Density-matrix bounds for the chloromethyl radical (H₂CCl) as the C–Cl bond stretches, (9e, 8o)

The model geometry is planar C2v, with these bond lengths in Å: C–Cl 1.70; each C–H 1.09. Angle: H1–C–H2 124°. From there C–Cl is set to r = 1.4, 1.7, 2, 2.5, 2.9, 3.4 and 4.2 Å, the pieces moving rigidly. At each point H is the Coulomb Hamiltonian of 9 electrons in the 8 natural orbitals of a ²B₁ CASSCF/def2-SVP solution, with 8 inner orbitals (5 a₁, 1 b₁, 2 b₂) kept full. This finite model is defined by its integrals in double precision, and its lower bounds say nothing about the continuum.

Orbitals at 1.7 Å (C2v labels; main atomic weights):
1 (b₁): Cl 3pπ
2 (a₁): σ(C–H); C 2s 47%, H 1s 42%
3 (b₂): σ(C–H); C 2p 56%, H 1s 43%
4 (a₁): σ(C–Cl); Cl 3p 59%, C 2p 33%
5 (b₁): C 2pπ
6 (a₁): σ*(C–Cl); C 2s 33%, Cl 3p 31%, C 2p 18%
7 (a₁): σ*(C–Cl, C–H); H 1s 44%, C 2p 30%
8 (b₂): σ*(C–H); H 1s 54%, C 2p 39%

E(r) is H's lowest doublet eigenvalue, in millihartree (mEh) from −498.296 hartree. The correlation energy will mean its depth below Φ, the high-spin determinant of these orbitals with most weight in that state. How do the lower bounds hold up along this path, and what do they prove about its shape?

Energy bounds are rounded outwards (lower ones down, upper ones up). The gaps and percentages that follow come from the printed numbers.

⟨H⟩ is linear in the one- and two-electron density matrices (the moments), so its minimum under conditions that every state obeys is a lower bound, here certified in interval arithmetic. The minimizing moments are called the optimum. With annihilators a, occupations n = a†a and their total N, ⟨B†B⟩ ≥ 0 for any linear combination B of monomials aa (D), a†a† (Q) or a†a (G). For aaa (T1) or a†aa (T2), the three-electron terms cancel in ⟨B†B + BB†⟩ ≥ 0. With S_z = S = 1/2, the sum rules are ⟨X(N↑ − 5)⟩ = ⟨X(N↓ − 4)⟩ = ⟨XS₊⟩ = 0 for X = 1 or a†a.

Full CI gives the trial state Ψ (²B₁), which is numerically exact, so the gaps below are the lower bounds' own slack.
r | natural occupations | weight of Φ | correlation energy | E ≤
1.4 Å | 1.99 1.99 1.98 1.98 1.00 0.02 0.02 0.01 | 0.97 | 59.9 | 28.975
1.7 Å | 1.99 1.98 1.98 1.97 1.00 0.03 0.02 0.02 | 0.96 | 66.8 | −67.198
2 Å | 1.99 1.98 1.98 1.94 1.00 0.06 0.02 0.02 | 0.94 | 75.7 | −47.854
2.5 Å | 2.00 1.98 1.98 1.77 1.00 0.23 0.02 0.02 | 0.84 | 104 | 11.513
2.9 Å | 2.00 1.98 1.98 1.51 1.00 0.49 0.02 0.02 | 0.67 | 145 | 38.550
3.4 Å | 2.00 1.98 1.98 1.23 1.00 0.77 0.02 0.02 | 0.50 | 202 | 49.726
4.2 Å | 2.00 1.98 1.98 1.06 1.00 0.94 0.02 0.02 | 0.40 | 260 | 52.868
At 3.4 Å and 4.2 Å, Φ is a poor reference. It may lie well above the Hartree–Fock determinant, which would make the relative gaps there look smaller.

Lower bounds, with each gap as a share of the correlation energy:
r | DQ | DQG | DQG+T1 | DQG+T1+T2
1.4 Å | −179 (347%) | 22.78 (10%) | 27.227 (2.9%) | 28.873 (0.17%)
1.7 Å | −289 (332%) | −75.60 (13%) | −69.41 (3.3%) | −67.343 (0.22%)
2 Å | −286 (315%) | −58.55 (14%) | −50.63 (3.7%) | −48.042 (0.25%)
2.5 Å | −294 (294%) | −1.26 (12%) | 7.86 (3.5%) | 11.273 (0.23%)
2.9 Å | −305 (237%) | 25.48 (9.0%) | 34.88 (2.5%) | 38.290 (0.18%)
3.4 Å | −315 (181%) | 37.30 (6.2%) | 46.60 (1.5%) | 49.514 (0.10%)
4.2 Å | −330 (147%) | 40.94 (4.6%) | 50.10 (1.1%) | 52.688 (0.069%)
mean seconds | 0.5 | 0.9 | 1.9 | 13

Next is the DQG optimum, uncertified. An eigenvalue is the least value of a condition's mean square over B with coefficients of norm 1 (– if above −10⁻⁵). At 2.9 Å, 3.4 Å and 4.2 Å another doublet is so close that the optimum may resemble a mixture of states.
r | DQG gap | largest difference from Ψ's occupations | T1 eigenvalue | T2 eigenvalue | gap closed by T1
1.4 Å | 6.195 | 0.0034 | −0.0040 | −0.0062 | 72%
1.7 Å | 8.402 | 0.0053 | −0.0066 | −0.011 | 74%
2 Å | 10.696 | 0.010 | −0.0089 | −0.014 | 74%
2.5 Å | 12.773 | 0.014 | −0.010 | −0.015 | 71%
2.9 Å | 13.07 | 0.0093 | −0.010 | −0.015 | 72%
3.4 Å | 12.426 | 0.018 | −0.0095 | −0.015 | 75%
4.2 Å | 11.928 | 0.0095 | −0.0095 | −0.015 | 77%

At 1.7 Å, Ψ has the leading weights |22221000⟩ 0.959, |22201200⟩ 0.0063, |21121011⟩ 0.0042 (digits are occupations of that point's natural orbitals, in order). The DQG optimum violates T1, for example on orbitals 1 [Cl 3pπ] and 5 [C 2pπ]. For B = a₅↓a₅↑a₁↓ (braces are anticommutators), {B†, B} = n₁↓n₅↑n₅↓ + (1−n₁↓)(1−n₅↑)(1−n₅↓) = 1 − n₁↓ − n₅↑ − n₅↓ + n₁↓n₅↑ + n₁↓n₅↓ + n₅↑n₅↓ has the mean 0.0002 in Ψ, but −0.0010 in that optimum. Alone, this inequality gives E ≥ −75.57, closing 0.4% of the gap.

That optimum also violates T2, for example on orbitals 2 [σ(C–H)], 4 [σ(C–Cl)], 5 [C 2pπ], 6 [σ*(C–Cl)] and 7 [σ*(C–Cl, C–H)]. Take B₁ = a†₅↑a₆↓a₄↓ and B₂ = a†₅↑a₇↓a₂↓.
rounded mean of | Ψ | DQG
{B₁†, B₁} = n₄↓(1−n₅↑)n₆↓ + (1−n₄↓)n₅↑(1−n₆↓) = n₅↑ − n₄↓n₅↑ + n₄↓n₆↓ − n₅↑n₆↓ | 0.0030 | 0.0026
{B₂†, B₂} = n₂↓(1−n₅↑)n₇↓ + (1−n₂↓)n₅↑(1−n₇↓) | 0.0040 | 0.0005
{B₁†, B₂} = [(1−n₅↑) + n₅↑]a†₄↓a†₆↓a₇↓a₂↓ = a†₄↓a†₆↓a₇↓a₂↓ | −0.0019 | −0.0025
In the last column the cross term's size exceeds the Cauchy–Schwarz limit √(0.0026×0.0005) = 0.0011. For B = B₁ + B₂, ⟨B†B + BB†⟩ = 0.0026 + 0.0005 − 2×0.0025 = −0.0019, against 0.0032 in Ψ. Alone, this 2×2 block gives E ≥ −75.58, closing 0.2% of the gap.

At 2.9 Å, where the DQG gap is largest in mEh, Ψ has the leading weights |22221000⟩ 0.673, |22201200⟩ 0.177, |22211100⟩ 0.123. The DQG optimum violates T1, for example on orbitals 3 [σ(C–H)] and 7, 8 [σ*(C–H)]. Take B₁ = a₈↑a₇↓a₇↑ and B₂ = a₈↑a₃↓a₃↑.
rounded mean of | Ψ | DQG
{B₁†, B₁} = n₇↑n₇↓n₈↑ + (1−n₇↑)(1−n₇↓)(1−n₈↑) = 1 − n₇↑ − n₇↓ − n₈↑ + n₇↑n₇↓ + n₇↑n₈↑ + n₇↓n₈↑ | 0.975 | 0.983
{B₂†, B₂} = n₃↑n₃↓n₈↑ + (1−n₃↑)(1−n₃↓)(1−n₈↑) | 0.003 | 0.001
{B₁†, B₂} = [n₈↑ + (1−n₈↑)]a†₇↑a†₇↓a₃↓a₃↑ = a†₇↑a†₇↓a₃↓a₃↑ | −0.047 | −0.066
In the last column the cross term's size exceeds the Cauchy–Schwarz limit √(0.983×0.001) = 0.031. For B = B₁ + 10B₂, ⟨B†B + BB†⟩ = 0.983 + 100×0.001 − 20×0.066 = −0.237, against 0.335 in Ψ. Alone, this 2×2 block gives E ≥ 25.78, closing 2.3% of the gap.

That optimum also violates T2, for example on orbitals 2, 3 [σ(C–H)] and 7 [σ*(C–H)]. Take B₁ = a†₇↓a₃↓a₂↓ and B₂ = a†₃↑a₇↑a₂↓.
rounded mean of | Ψ | DQG
{B₁†, B₁} = n₂↓n₃↓(1−n₇↓) + (1−n₂↓)(1−n₃↓)n₇↓ = n₇↓ + n₂↓n₃↓ − n₂↓n₇↓ − n₃↓n₇↓ | 0.976 | 0.983
{B₂†, B₂} = n₂↓(1−n₃↑)n₇↑ + (1−n₂↓)n₃↑(1−n₇↑) | 0.005 | 0.001
{B₁†, B₂} = [n₂↓ + (1−n₂↓)]a†₃↑a†₃↓a₇↓a₇↑ = a†₃↑a†₃↓a₇↓a₇↑ | −0.047 | −0.066
In the last column the cross term's size exceeds the Cauchy–Schwarz limit √(0.983×0.001) = 0.031. For B = B₁ + 10B₂, ⟨B†B + BB†⟩ = 0.983 + 100×0.001 − 20×0.066 = −0.237, against 0.536 in Ψ. Alone, this 2×2 block gives E ≥ 25.70, closing 1.7% of the gap.

At 4.2 Å, Ψ has the leading weights |22221000⟩ 0.396, |22201200⟩ 0.337, |22211100⟩ 0.241. The DQG optimum violates T1, for example on orbitals 2 [σ(C–H)], 5 [C 2pπ] and 7 [σ*(C–H)]. For B = a₇↓a₅↓a₂↓, {B†, B} = n₂↓n₅↓n₇↓ + (1−n₂↓)(1−n₅↓)(1−n₇↓) = 1 − n₂↓ − n₅↓ − n₇↓ + n₂↓n₅↓ + n₂↓n₇↓ + n₅↓n₇↓ has the mean 0.003 in Ψ, but −0.004 in that optimum. Alone, this inequality, the better of two tried, gives E ≥ 41.01, closing 0.6% of the gap.

One point's lower bound and another's upper bound enclose E(4.2 Å) − E(1.7 Å), which the trial energies put at 120.066.
conditions | at least | at most | width over that
DQG | 40.94 − (−67.198) = 108.138 | 52.868 − (−75.60) = 128.468 | 17%
DQG+T1 | 50.10 − (−67.198) = 117.298 | 52.868 − (−69.41) = 122.278 | 4.1%
DQG+T1+T2 | 52.688 − (−67.198) = 119.886 | 52.868 − (−67.343) = 120.211 | 0.27%
DQG proves that 1.7 Å is the lowest of these points in this orbital space, whereas DQ cannot rule out 1.4 Å, 2 Å, 2.5 Å, 2.9 Å, 3.4 Å or 4.2 Å.